Vibrational levels v = 0 to 7 of ²⁹Si¹⁹F⁺

The ¹Σ⁺ state of ²⁹Si¹⁹F⁺, not rotating, is modelled in cm⁻¹ on the whole line by

H = −5.876 d²/dx² + V, V = 45870y² + 1800y³ + 4500y⁴ + 3700y⁵ + 2300y⁶, y = 1 − e⁻ˣ < 1.

Here x = 2(r − 1.538) for a bond length r in Å, and the reduced mass 11.475 u gives the kinetic coefficient K = 5.876. V was fitted to CCSD(T)/def2-TZVPP energies from 1.35 to 1.85 Å (rms error 0.5 cm⁻¹ about its unrounded minimum) and made to keep a single well outside that range; the rounded numbers define H.

Enclose the eigenvalues E₀ < … < E₇. Could a single Morse curve have these 8 levels? All claims are about this model, not about experiment.

Bounds, including derived ones and any figure marked "at least", are rounded outwards (lower ones down, upper ones up). Unless stated otherwise, widths and differences come from the printed numbers.

A lower bound on E₇ from a trial function needs one on E₈ first. The Morse curve M = 46400(y + 0.003)² − 56 lies under V, since V − M ≈ 55.58 − 278.4y − 530y² + 1800y³ + 4500y⁴ + 3700y⁵ + 2300y⁶ is never negative for y ≤ 1 (Sturm's theorem). Its levels, 1047.444(v + ½) − 5.876(v + ½)² − 56, are lower bounds by the min–max principle: E₀ ≥ 466.2, E₁ ≥ 1501.9, E₂ ≥ 2525.8, E₃ ≥ 3538.0, E₄ ≥ 4538.5, E₅ ≥ 5527.1, E₆ ≥ 6504.1, E₇ ≥ 7469.3 and E₈ ≥ 8422.7.

As trial functions take φ_v = exp(−(88.9 − v)x − 89.2e⁻ˣ) L_v^(177.8 − 2v)(178.4e⁻ˣ), with L a Laguerre polynomial. They are the eigenfunctions of a Morse curve close to 46753(y + 0.00224)², and their mean energies ε and variances σ² are rational. Kato's inequalities, ε − σ²/(β − ε) ≤ E_v ≤ ε + σ²/(ε − α) for E_(v−1) ≤ α < ε < β ≤ E_(v+1), pass each level's best bound so far to its neighbour. Going down, the first step is 7529.575 − 1584.2/(8422.7 − 7529.575) for E₇. Going up from E₀ ≤ 518.38, the first step is 1547.291 + 523.5/1028.911 for E₁.

v | ε | σ² | lower | upper
0 | 518.373 | 213.4 | 518.16 | 518.38
1 | 1547.291 | 523.5 | 1546.77 | 1547.81
2 | 2566.957 | 660.5 | 2566.30 | 2567.61
3 | 3577.462 | 652.8 | 3576.81 | 3578.11
4 | 4578.895 | 581.1 | 4578.30 | 4579.48
5 | 5571.339 | 578.8 | 5570.74 | 5571.93
6 | 6554.874 | 833.1 | 6554.01 | 6555.73
7 | 7529.575 | 1584.2 | 7527.80 | 7531.21

Lehmann's method uses all functions at once: if (H − λ)(H − 8422.7) is negative on a j-dimensional space, at least j levels lie between λ and 8422.7, and as at most 8 lie below that, E_(8−j) > λ. Take exp(−(81.9 + k)x − 89.2e⁻ˣ) for k = 0, …, N − 1, which span φ₀ to φ₇ at N = 8. With Ritz values from above, the widths for some of the levels, in parts per million of the fundamental (1029 cm⁻¹), are as follows. The first row is the table above, and the others are taken before rounding. Only the first row's time includes optimizing the exponents.

functions | E₀ | E₁ | E₃ | E₅ | E₆ | E₇ | time
one each | 210 | 1000 | 1300 | 1200 | 1700 | 3300 | 900 ms
N = 8 | <0.001 | <0.001 | 0.010 | 140 | 310 | 1400 | 10 ms
N = 12 | <0.001 | <0.001 | <0.001 | 0.012 | 0.13 | 42 | 10 ms
N = 16 | <0.001 | <0.001 | <0.001 | <0.001 | <0.001 | 0.021 | 20 ms

For v = 3 and 4, ε is provably below E_v (by up to 0.039), so the mean alone would have been a false upper bound. The best of these enclosures for ²⁹Si¹⁹F⁺, rounded outwards, are:

v | E_v | E_v − 2E_(v−1) + E_(v−2)
0 | [518.1796, 518.1797] | –
1 | [1547.1828, 1547.1829] | –
2 | [2566.9325, 2566.9326] | [−9.2537, −9.2533]
3 | [3577.4958, 3577.4959] | [−9.1866, −9.1862]
4 | [4578.9340, 4578.9341] | [−9.1253, −9.1249]
5 | [5571.3031, 5571.3032] | [−9.0693, −9.0689]
6 | [6554.6539, 6554.6540] | [−9.0185, −9.0181]
7 | [7529.0325, 7529.0326] | [−8.9724, −8.9720]

A Morse spectrum has equal second differences, so these levels are not one. Extrapolating it from the lowest three gives 21E₂ − 35E₁ + 15E₀ for v = 7. That lies in [7526.8750, 7526.8821], and is too low by at least 2.1 cm⁻¹.

Gaps and ratios use the printed bounds unless stated. Intermediate decimals and uncertified values are each rounded from full precision.